Choosing N-representability conditions beyond P, Q and G: 10 electrons in 8 orbitals of FeN₂

FeN₂, linear at the metal. It lies along z. Bond lengths in Å: Fe–N2, Fe–N3 1.56. We keep 10 electrons in 8 localized ROHF/def2-SVP orbitals of the triplet, and freeze the other 30. Filled in the mean field: 1 = dxy(Fe), 2 = p(N2), 3 = π(Fe–N3), 4 = π′(Fe–N3). Half filled: 5 = dx²−y²(Fe), 6 = pz(N3). Empty: 7 = π*(N2–Fe–N3), 8 = π*′(N2–Fe–N3).

H = Σ h_pq E_pq + ½ Σ (pq|rs)(E_pq E_rs − δ_qr E_ps), where E_pq = a_p†a_q + b_p†b_q, and a and b annihilate up and down electrons. Our bounds are for this finite model, defined by these rounded integrals, with h_pq = h_qp, (pq|rs) = (qp|rs) = (rs|pq) and all others zero. Repulsion integrals under 5 were replaced by their mean field. All energies are in millihartree.
h11 = −5272, h22 = −3266, h33 = −4185, h44 = −4191, h55 = −5288, h66 = −3868, h77 = −4555, h88 = −4598, h23 = 283, h24 = −20, h27 = 597, h37 = −553, h38 = −32, h47 = 41, h48 = −560
(11|11) = 929, (11|22) = 360, (11|33) = 445, (11|44) = 445, (11|55) = 894, (11|66) = 340, (11|77) = 658, (11|88) = 658, (22|22) = 572, (22|33) = 236, (22|44) = 233, (22|55) = 361, (22|66) = 200, (22|77) = 366, (22|88) = 352, (33|33) = 522, (33|44) = 482, (33|55) = 446, (33|66) = 501, (33|77) = 475, (33|88) = 449, (44|44) = 522, (44|55) = 446, (44|66) = 501, (44|77) = 449, (44|88) = 475, (55|55) = 940, (55|66) = 340, (55|77) = 662, (55|88) = 662, (66|66) = 634, (66|77) = 412, (66|88) = 412, (77|77) = 604, (77|88) = 566, (88|88) = 604
(13|13) = 9, (14|14) = 9, (15|15) = 20, (17|17) = 23, (18|18) = 23, (23|23) = 13, (27|27) = 78, (28|28) = 6, (34|34) = 20, (35|35) = 9, (36|36) = 25, (37|37) = 155, (38|38) = 12, (45|45) = 9, (46|46) = 25, (47|47) = 12, (48|48) = 155, (57|57) = 24, (58|58) = 24, (67|67) = 12, (68|68) = 12, (78|78) = 19
(11|23) = −73, (11|24) = 5, (11|27) = −124, (11|37) = 210, (11|38) = 13, (11|47) = −13, (11|48) = 210, (22|23) = −20, (22|27) = 89, (22|37) = 75, (22|47) = −5, (22|48) = 72, (33|27) = −80, (33|37) = −41, (33|48) = −30, (44|27) = −73, (44|37) = −30, (44|48) = −41, (55|23) = −73, (55|24) = 5, (55|27) = −125, (55|37) = 211, (55|38) = 13, (55|47) = −13, (55|48) = 211, (66|23) = 15, (66|27) = −64, (66|37) = −102, (66|38) = −6, (66|47) = 6, (66|48) = −102, (77|23) = −44, (77|27) = −86, (77|37) = 106, (77|38) = 6, (77|47) = −6, (77|48) = 98, (88|23) = −40, (88|27) = −78, (88|37) = 98, (88|38) = 6, (88|47) = −6, (88|48) = 106
(12|17) = −8, (13|17) = 14, (13|58) = 6, (14|18) = 14, (14|57) = −6, (17|45) = 6, (17|58) = 10, (18|35) = −6, (18|57) = −10, (23|27) = 14, (23|37) = −43, (23|48) = −37, (25|57) = −8, (27|37) = −24, (27|48) = −21, (34|38) = −5, (34|47) = −5, (34|78) = 13, (35|57) = 14, (36|67) = −11, (37|38) = 9, (37|47) = −9, (37|48) = 133, (38|47) = 11, (38|48) = 9, (45|58) = 14, (46|68) = −11, (47|48) = −9

How cheaply can we bound the energy E of the lowest triplet to within 3? The variational 2-RDM (two-electron reduced density matrix) lower bound, or bootstrap, is a semidefinite program. Its unknowns are the one- and two-body moments (expectation values), and it minimizes ⟨H⟩ under conditions that the true state meets. The moments that it finds, the minimizer, need not be those of any state. They can be taken real, and averaged over spin rotations and the changes of orbitals' signs that leave H unchanged. For an open shell, averaging over rotations makes the program smaller but the bound weaker. We start with the sum rules ⟨N⟩ = 10, ⟨E_pq N⟩ = 10⟨E_pq⟩ and ⟨S²⟩ = 2, and with ⟨O†O⟩ ≥ 0 for every O that removes two electrons (the P condition), adds two (Q) or moves one (G). At each step we try further conditions, going on to larger ones, up to a limit, if none gains much. We shortlist them by their results, and from that list keep the cheapest that meets the target, or else the cheapest that gains at least nine tenths as much as the best.

For orbital 1, say, α1 = a1†a1, β1 = b1†b1, α1′ = 1 − α1, n1 = E11, m1 = 2 − n1, q1 = n1 − 1, S1 is its spin, and z1, s1 and d1 project on zero, single and double occupation. A configuration lists the number of electrons in each orbital. The upper bound comes from a trial state, here the lowest triplet eigenvector, at −24235.03. Its main configurations, with their weights rounded down, are 22221100 84.0%, 22111111 4.6%, 22201102 2.5%, 22021120 2.4%, 22211101 2.0%, 22121110 1.8%. Numbers are computed in floating point unless they are called proved. Proved bounds are rounded outwards. Unproved energies and gains can be off by 1 in their last digit, as we round them so that they add up. Working uses the printed numbers, an expectation value given without working uses the unrounded moments, and a 0 may be a small number rounded.

Step 1. P, Q and G give −24273.78, which leaves a gap of 38.75. We show a few of the moments, rounded, in units of 10⁻³. We mostly pick ones that differ a lot from the trial state's, or that a test below depends on.
moment | meaning | trial state | minimizer
m1 | holes in dxy(Fe) | 14 | 628
q6 | excess electrons in pz(N3) | 0 | 157
s5 | dx²−y²(Fe) singly occupied | 996 | 611
z1 | dxy(Fe) empty | 5 | 7
m1q5 | holes in dxy(Fe) times excess electrons in dx²−y²(Fe) | −1 | 458
m4q6 | holes in π′(Fe–N3) times excess electrons in pz(N3) | 0 | 130
E73² | a pair from π(Fe–N3) to π*(N2–Fe–N3) | −292 | −433
Against the trial state, the minimizer changes the terms of H that move no electrons by +32.9. Among the others, it saves most on moving a pair from π(Fe–N3) to π*(N2–Fe–N3) (−21.8), then a pair from π′(Fe–N3) to π*′(N2–Fe–N3) (−20.7), then two electrons from π(Fe–N3) and π′(Fe–N3) to π*(N2–Fe–N3) and π*′(N2–Fe–N3) (−16.1).

Erdahl's T1 condition is ⟨O†O + OO†⟩ ≥ 0 for any sum O of products of three annihilators. The three-body terms cancel. T2 is like T1, but for products of a creator followed by two annihilators. The negative eigenvalues of the whole T1 matrix, over spin orbitals, add up to −1031 in those units, with most weight on products of the orbitals 378 (10%), 478 (10%), 357 (9%) and 458 (9%). Those of T2 add up to −4942, led by 1†48 (3%), 1†37 (3%), 4†48 (3%) and 3†37 (2%).

To find the numbered tests, we scan thousands of simple inequalities at the minimizer, and pick a few that it breaks, favouring short ones with a large estimated gain.

(1) An odd number of electrons in π′(Fe–N3) and π*′(N2–Fe–N3) leaves a net spin. With Y = m4 − 2 q6 − n8 + 1 and T = S4 + S8, Y + 2Tz is odd, so its square is at least 1, and averaging over rotations gives 3Y² + 4T² ≥ 3.
⟨Y²⟩ = ⟨5 + 3 m4 − 4 q6 − n8 + 2 z4 − 4 s6 + 2 d8 − 4 m4q6 − 2 m4n8 + 4 q6n8⟩ = 5000 + 3(195) − 4(157) − 255 + 2(57) − 4(841) + 2(86) − 4(130) − 2(349) + 4(96) = 790
⟨T²⟩ = ⟨¾ s4 + ¾ s8 + 2 S4·S8⟩ = ¾(81) + ¾(82) + 2(−31) ≈ 60
⟨3Y² + 4T² − 3⟩ = 3(790) + 4(60) − 3000 = −390, which is impossible. The trial state gives 179. Mixing in 390/569 ≈ 69% of the trial state would repair it, so alone it can close at most that much of the gap.

(2) X = m1 − q5, or 3 less the electrons in dxy(Fe) and dx²−y²(Fe), takes integer values, so X² ≥ X.
⟨X⟩ = ⟨m1 − q5⟩ = 628 − 373 = 255
⟨X²⟩ = ⟨1 + m1 + 2 z1 − s5 − 2 m1q5⟩ = 1000 + 628 + 2(7) − 611 − 2(458) = 115
⟨½X(X − 1)⟩ = ½(115) − ½(255) = −70, which is impossible. The trial state gives 7.2.

T2′ extends T2 by letting each of its two squares add its own single annihilators, on any of the same orbitals, to O. Braces limit O to some orbitals. Three sets in braces give the orbitals for each of O's three factors. Doublet or quartet limits O to that spin. We can ask that a few orbitals have a positive reduced density matrix, with only the electron numbers and spins that the other orbitals can complete. Its higher moments are new unknowns, shared with any other condition on those orbitals.
A condition's cost is its number of Lagrange multipliers: one for an equation or inequality, and r(r + 1)/2 for each spin block with r rows, which makes 6304 for P, Q and G. Its least eigenvalue is that of its matrix at the current minimizer, in the moments' units, with a row for each distinct product of operators. Its gain is the rise in the bound when we add it and solve again. A density matrix has a row for each allowed state. Higher moments are chosen to make the least eigenvalue as large as possible, even where kept conditions share them.
To search for good orbitals for a type of condition, we estimate the gains of many choices, solve with up to three of the most promising, and list the best. Other candidates may just take the orbitals of a numbered test. In all we solve with 24 conditions, and list 12. From a long list like this one we also drop some at random, but never the best of all.
condition | cost | least eigenvalue | gain
(1) alone | 1 | – | 0.22
(2) for every choice of orbitals | 28 | – | 1.88
T2 on {1,5}†{3,4}{7,8} | 172 | −49 | 1.57
T1 on {4,5,6,8} | 220 | −37 | 0.71
quartet T2 on {1,3,4,5,7,8}†{3,7,8}{4,7,8} | 666 | −18 | 0.79
T1 on {3,4,6,7,8} | 875 | −24 | 2.35
density matrix of {1,5,7,8} | 879 | −1.4 | 8.54
T1 on {3,5,8}{3,4,7,8}{1,3,4,7,8} | 1675 | −53 | 2.60
density matrices of {1,4,5,8} and {1,5,7,8} | 1758 | −1.4 | 10.43
T2 on {1,3,4,5}†{3,4,8}{3,7,8} | 1896 | −55 | 3.93
T1 on {1,3,4,5,7,8} | 2695 | −56 | 3.85
T2′ on {1,3,4,5,8}†{3,4,7,8}{3,4,7,8} | 4743 | −56 | 5.10
We keep the density matrices of {1,4,5,8} and {1,5,7,8}, and the gap falls to 28.32.

Step 2.
moment | meaning | trial state | minimizer
m1 | holes in dxy(Fe) | 14 | 374
s5 | dx²−y²(Fe) singly occupied | 996 | 736
m4n8 | holes in π′(Fe–N3) times electrons in π*′(N2–Fe–N3) | 194 | 289
q6n7 | excess electrons in pz(N3) times electrons in π*(N2–Fe–N3) | 0 | 128
E73E84 | electrons from π(Fe–N3) to π*(N2–Fe–N3) and from π′(Fe–N3) to π*′(N2–Fe–N3) | −375 | −440

The negative eigenvalues of T1 add up to −455, led by 357 (13%), 378 (8%), 468 (8%) and 137 (6%). Those of T2 add up to −2996, led by 7†37 (4%), 3†37 (3%), 4†37 (3%) and 1†37 (2%).

(3) This tests the amplitude for moving an electron from π(Fe–N3) to π*(N2–Fe–N3) with the T2 operators u = a6†a3a7, v = b6†a3b3 and w = b6†a7b7, writing (u,v) for ⟨u†v + vu†⟩.
(u,u) = ⟨α3α6′α7 + α3′α6α7′⟩ = ⟨¼ m3 + ¼ n7 + ¼ m3q6 − ¼ m3n7 − ¼ q6n7 − ⅓ S3·S6 + ⅓ S3·S7 − ⅓ S6·S7⟩ = ¼(182) + ¼(211) + ¼(105) − ¼(313) − ¼(128) − ⅓(9) + ⅓(−31) − ⅓(3) ≈ −0.1, which is already impossible
(v,v) = ⟨α3β3β6′ + α3′β3′β6⟩ = ⟨½ − ½ m3 − ½ q6 + z3 + ½ m3q6⟩ = 500 − ½(182) − ½(83) + 55 + ½(105) = 475
(w,w) = ⟨β6′α7β7 + β6α7′β7′⟩ = ⟨½ + ½ q6 − ½ n7 + d7 − ½ q6n7⟩ = 500 + ½(83) − ½(211) + 74 − ½(128) = 446
(u,v) = ⟨a7†b6†b3a6⟩ = ⟨⅙ E73 + ⅙ E73q6 + ⅓ E63E76⟩ = ⅙(42) + ⅙(10) + ⅓(123) ≈ 50
(u,w) = ⟨−a6†b7†b6a3⟩ = ⟨−⅙ E73 − ⅙ E73q6 − ⅓ E63E76⟩ = −⅙(42) − ⅙(10) − ⅓(123) ≈ −50
(v,w) = ⟨a7†b7†b3a3⟩ = ⟨½ E73²⟩ = ½(−410) = −205
For O = 13u − v + w, (O,O) = 169(−0.1) + 475 + 446 − 26(50) + 26(−50) − 2(−205) ≈ −1286, which is impossible. The trial state gives 1432.

(4) This tests the amplitude for moving an electron from π′(Fe–N3) to π*′(N2–Fe–N3) with the T2 operators u = E68a4, v = E64a8 and w = E68a8.
(u,u) = ⟨½ m4 + ½ n8 + ½ m4q6 − ½ m4n8 − ½ q6n8 − 2 S6·S8⟩ = ½(183) + ½(210) + ½(85) − ½(289) − ½(84) − 2(14) = 24.5
(v,v) = ⟨½ m4 + ½ n8 + ½ m4q6 − ½ m4n8 − ½ q6n8 − 2 S4·S6⟩ = ½(183) + ½(210) + ½(85) − ½(289) − ½(84) − 2(14) = 24.5
(w,w) = ⟨½ + ½ q6 − ½ n8 + d8 − ½ q6n8⟩ = 500 + ½(83) − ½(210) + 62 − ½(84) = 456.5
(u,v) = ⟨−¼ m4 − ¼ n8 − ¼ m4q6 + ¼ m4n8 + ¼ q6n8 + S4·S6 − S4·S8 + S6·S8⟩ = −¼(183) − ¼(210) − ¼(85) + ¼(289) + ¼(84) + 14 − (−37) + 14 ≈ 39
(u,w) = ⟨−½ E84 + ½ E84n8 − ½ E84q6 − ½ E64E86⟩ = −½(50) + ½(−37) − ½(11) − ½(118) = −108
(v,w) = ⟨½ E84n8 + ½ E64E86⟩ = ½(−37) + ½(118) = 40.5
For O = 3u − 2v + w, (O,O) = 9(24.5) + 4(24.5) + 456.5 − 12(39) + 6(−108) − 4(40.5) = −503, which is impossible. The trial state gives 327. So alone it can close at most 503/830 ≈ 61% of the gap.

Three-positivity is ⟨O†O⟩ ≥ 0 for every O with terms of degree one and three, with the three-body moments as new unknowns.
We solve with 13 conditions, and list 10.
condition | cost | least eigenvalue | gain
(4) alone | 1 | – | 0.27
(3) with any coefficients | 6 | −7.5 | 0.24
T2 on {6}†{8}{4,8} | 7 | −13 | 0.27
T2 on {6}†{3,7}{3,7} | 11 | −15 | 0.36
three-positivity on {3,6,7} | 1094 | −9.2 | 1.45
quartet T2 on {1,3,4,5,7,8}†{2,4,5,7,8}{3,4,5,7,8} | 4095 | −17 | 0.86
T2 on {1,3,4,5,6,7,8}†{3,7}{1,3,5,7} | 4200 | −27 | 2.02
T1 on {1,3,4,5,6,7,8} | 6958 | −27 | 3.03
T2′ on {3,4,6,7,8} | 10455 | −28 | 8.44
T2 on {1,3,5,7,8}†{1,3,4,5}{3,4,7,8} | 12015 | −36 | 2.66
We keep T2′ on {3,4,6,7,8}, and the gap falls to 19.88.

Step 3.
moment | meaning | trial state | minimizer
m1 | holes in dxy(Fe) | 14 | 433
s5 | dx²−y²(Fe) singly occupied | 996 | 722
m1m3 | holes in dxy(Fe) times holes in π(Fe–N3) | 3 | 127
E73 | an electron from π(Fe–N3) to π*(N2–Fe–N3) | 12 | 61
E34E87 | electrons from π′(Fe–N3) to π(Fe–N3) and from π*(N2–Fe–N3) to π*′(N2–Fe–N3) | −116 | −188

The negative eigenvalues of T1 add up to −222, led by 357 (24%), 457 (10%), 358 (9%) and 458 (7%). Those of T2 add up to −1252, led by 1†37 (3%), 4†35 (3%), 8†57 (2%) and 5†37 (2%).

(5) This tests the amplitude for moving two electrons from π′(Fe–N3) and π*(N2–Fe–N3) to π(Fe–N3) and π*′(N2–Fe–N3) with the T2′ operators u = E34a1, v = E78a1, w = E75a7 and x = a3E35.
(u,u) = ⟨m3 − ½ m1m3 + ½ m1m4 − ½ m3m4 − 2 S3·S4⟩ = 179
(v,v) = ⟨n8 + ½ m1n7 − ½ m1n8 − ½ n7n8 − 2 S7·S8⟩ = 183
(w,w) = ⟨n7 − d7 − 2 S5·S7⟩ = 137
(x,x) = ⟨m3 − z3 − 2 S3·S5⟩ = 172
(u,v) = ⟨E34E87⟩ = −188
(u,w) = 0
(u,x) = ⟨½ E31E54⟩ = 38
(v,w) = ⟨½ E71E58⟩ = 15
(v,x) = 0
(w,x) = ⟨−¼ m3n7 + S3·S7⟩ = −109
For O = 2u + 2v − w − x, (O,O) = 4(179) + 4(183) + 137 + 172 + 8(−188) − 4(0) − 4(38) − 4(15) − 4(0) + 2(−109) = −177, which is impossible. The trial state gives 79.

We solve with 14 conditions, and list 12.
condition | cost | least eigenvalue | gain
(5) with any coefficients | 10 | −18 | 0.11
density matrices of {2,3,6}, {2,3,8}, {2,5,7} and {3,5,7} | 416 | −1.3 | 0.31
density matrix of {2,3,7,8} | 879 | −0.15 | 0.91
T2′ on {3,7}†{1,5}{3,4,7,8} | 1126 | −13 | 0.66
three-positivity on {2,3,7,8} | 5732 | −4.0 | 0.76
T1 on {1,3,4,5,6,7,8} | 6958 | −25 | 0.77
T2′ on {3,4,5,7,8}†{1,5,8}{3,4,7,8} | 9668 | −28 | 1.40
all of T1 | 15792 | −27 | 1.60
three-positivity on {2,3,4,7,8} | 21330 | −6.2 | 2.12
T2 on {1,3,4,5,7,8}†{1,4,5,7,8}{1,3,4,5,7,8} | 26250 | −30 | 2.07
T2′ on {1,3,4,5,7,8}†{3,4,5,7,8}{1,3,4,5,7,8} | 28848 | −32 | 2.90
T2′ on {1,2,3,4,5,7,8} | 74781 | −40 | 8.12
We keep T2′ on {1,2,3,4,5,7,8}, and the gap falls to 11.76.

In one more step we solve with 4 conditions, but the one that we would keep narrows the gap by only 5%. We stop without it.

These three additions cost 86994, and fall short of the target. Leaving out each addition in turn would lose 4.48, 2.58 and 8.12. For comparison, P, Q and G would leave 30.61 with all of T1 at a cost of 15792, or 13.99 with all of T2′ at a cost of 164856.

For the member of the multiplet with Sz = S, which S₊ annihilates, instead of the average over rotations, P, Q and G alone would cost 18200 and leave an energy gap of 25.03.

For the conditions that we kept, the Lagrange multipliers write H as a constant plus terms with nonnegative expectation values (a sum-of-squares certificate, too long to print). Rounding them and the trial state, checking in exact arithmetic and rounding the result outwards proves −24246.80 ≤ E ≤ −24235.03.
Evaluating the certificate in the trial state shows where the remaining gap is, rounded so as to add up: 0.35 in Q, 2.96 in G, 0.66 in the density matrices of {1,4,5,8} and {1,5,7,8}, 2.23 in T2′ on {3,4,6,7,8} and 5.56 in T2′ on {1,2,3,4,5,7,8}. The other condition has under 0.01.